The hyperfine ground state of a copper complex with 17 nuclei

A spin 1/2, S₁, has H = Σ A S₁·I (model values, MHz) with 8 × ¹H (I = 1/2, A = 50), 1 × ³⁵Cl (I = 3/2, A = 40), 1 × ¹⁴N (I = 1, A = 8), 1 × ¹H (I = 1/2, A = 6), 1 × ¹H (I = 1/2, A = 5), 4 × ³¹P (I = 1/2, A = 1) and 1 × ⁶³Cu (I = 3/2, A = −60). Bound the lowest energy E₀.

Bounds are rounded outwards (lower ones down, upper ones up), term by term in the sums for δ. Errors come from the printed bounds.

E₀ is at least the sum of the minima of H's parts, and for spins a ≤ b a dot product lies between −a(b+1) and ab. Nucleus by nucleus, E₀ ≥ −8×50×(1/2)×(1/2 + 1) − 40×(1/2)×(3/2 + 1) − 8×(1/2)×(1 + 1) − 6×(1/2)×(1/2 + 1) − 5×(1/2)×(1/2 + 1) − 4×1×(1/2)×(1/2 + 1) − 60×(1/2)×(3/2) = −414.25.

Call the groups' total spins S₂ to S₈. A star of bonds has no sign problem, so by Perron–Frobenius the ground state has each at its largest size, K = 8×1/2 = 4 for S₂, 3/2 for S₃, 1 for S₄, 1/2 for S₅, 1/2 for S₆, 4×1/2 = 2 for S₇ and 3/2 for S₈. Lieb–Mattis gives its total spin, S = |4 + 3/2 + 1 + 1/2 + 1/2 + 2 − 3/2 − 1/2| = 15/2. The collinear state gives E₀ ≤ −(1/2)×(50×4 + 40×3/2 + 8×1 + 6×1/2 + 5×1/2 + 1×2 + 60×3/2) = −182.75, and group by group E₀ ≥ −50×(1/2)×(4 + 1) − 40×(1/2)×(3/2 + 1) − 8×(1/2)×(1 + 1) − 6×(1/2)×(1/2 + 1) − 5×(1/2)×(1/2 + 1) − 1×(1/2)×(2 + 1) − 60×(1/2)×(3/2) = −237.75.

Slice the couplings into nested layers, each with one coupling to a sum of spins S(…):
  10 S₁·S₂ ≥ −10×(1/2)×(4 + 1) = −25
  32 S₁·S(2,3) ≥ −32×(1/2)×(11/2 + 1) = −104
  2 S₁·S(2,3,4) ≥ −2×(1/2)×(13/2 + 1) = −7.5
  S₁·S(2,3,4,5) ≥ −1×(1/2)×(7 + 1) = −4
  4 S₁·S(2…6) ≥ −4×(1/2)×(15/2 + 1) = −17
  S₁·S(2…7) ≥ −1×(1/2)×(19/2 + 1) = −5.25
  −60 S₁·S₈ ≥ −60×(1/2)×(3/2) = −45
So E₀ ≥ −207.75.

The negative couplings give at least −45, and the positive ones can be treated better. For spin 1/2 and A > 0 the ground state has every group up and the central spin down, mixed with single flip-flops. Its energy is −ΣAK/2 − δ, where the secular equation reads δ = Σ A²K/(2ΣAK + 2δ − A). Here 2ΣAK = 551 and A²K = 50²×4 = 10000, 40²×3/2 = 2400, 8²×1 = 64, 6²×1/2 = 18, 5²×1/2 = 12.5, 1²×2 = 2. The right side falls with δ, so upper and lower bounds alternate, starting from half the largest A:
  δ ≤ 25 gives δ ≥ 10000/551 + 2400/561 + 64/593 + 18/595 + 12.5/596 + 2/600 ≥ 18.14 + 4.27 + 0.1 + 0.03 + 0.02 + 0.003 = 22.563
  δ ≥ 22.563 gives δ ≤ 10000/546.126 + 2400/556.126 + 64/588.126 + 18/590.126 + 12.5/591.126 + 2/595.126 ≤ 18.32 + 4.32 + 0.11 + 0.04 + 0.03 + 0.004 = 22.824
  δ ≤ 22.824 gives δ ≥ 10000/546.648 + 2400/556.648 + 64/588.648 + 18/590.648 + 12.5/591.648 + 2/595.648 ≥ 18.293 + 4.311 + 0.108 + 0.03 + 0.021 + 0.003 = 22.766
  δ ≥ 22.766 gives δ ≤ 10000/546.532 + 2400/556.532 + 64/588.532 + 18/590.532 + 12.5/591.532 + 2/595.532 ≤ 18.298 + 4.313 + 0.109 + 0.031 + 0.022 + 0.004 = 22.777
So E₀ ≥ −45 − (551/4 + 22.777) = −205.527.

From above, couple spins of sizes a and b to c (a ⊗ b → c), step by step. In a coupled state Sᵢ acts as gᵢS(X) (projection theorem), with g = 1 at first. Joining X to Y adds the energy G times the product S(X)·S(Y), where G = Σ A gᵢgⱼ over the bonds between them:
  Align S(1,8) to 2: g = 1/4 for spin 1/2 and 3/4 for spin 3/2, inner bonds −60×0.75 = −45.
  Align S(2,3) to 11/2: g = 3/11 for spin 3/2 and 8/11 for spin 4.
  Align S(4,5,6,7) to 4: g = 1/8 for spin 1/2, 1/4 for spin 1 and 1/2 for spin 2.
  S(1,8) with S(2,3), 2 ⊗ 11/2 → 7/2: product (15.75 − 6 − 35.75)/2 = −13, G = 50×(1/4)×(8/11) + 40×(1/4)×(3/11) = 130/11, energy −1690/11; g scales by (6 − 13)/15.75 = −4/9 and 13/9.
  S(1,2,3,8) with S(4,5,6,7), 7/2 ⊗ 4 → 15/2: product (63.75 − 15.75 − 20)/2 = 14, G = 8×(−1/9)×(1/4) + 6×(−1/9)×(1/8) + 5×(−1/9)×(1/8) + 1×(−1/9)×(1/2) = −31/72, energy −217/36.
So E₀ ≤ −45 − 1690/11 − 217/36 < −204.66, with S = 15/2.

Diagonalizing 215 states certifies −205.25 ≤ E₀ ≤ −205.24 MHz. Measured from the upper end, and relative to the 22.49 that it gains below the collinear state, the errors are 929% for nuclei, 145% for groups, 11% for layers, 1.3% for δ and 2.6% for the coupled state. At total Sᶻ = 15/2, ⟨Sᶻ⟩ ≈ −0.405 for S₁, 3.724 for S₂, 1.419 for S₃, 0.995 for S₄, 0.498 for S₅, 0.499 for S₆, 2.000 for S₇ and −1.231 for S₈, which add up to it apart from rounding.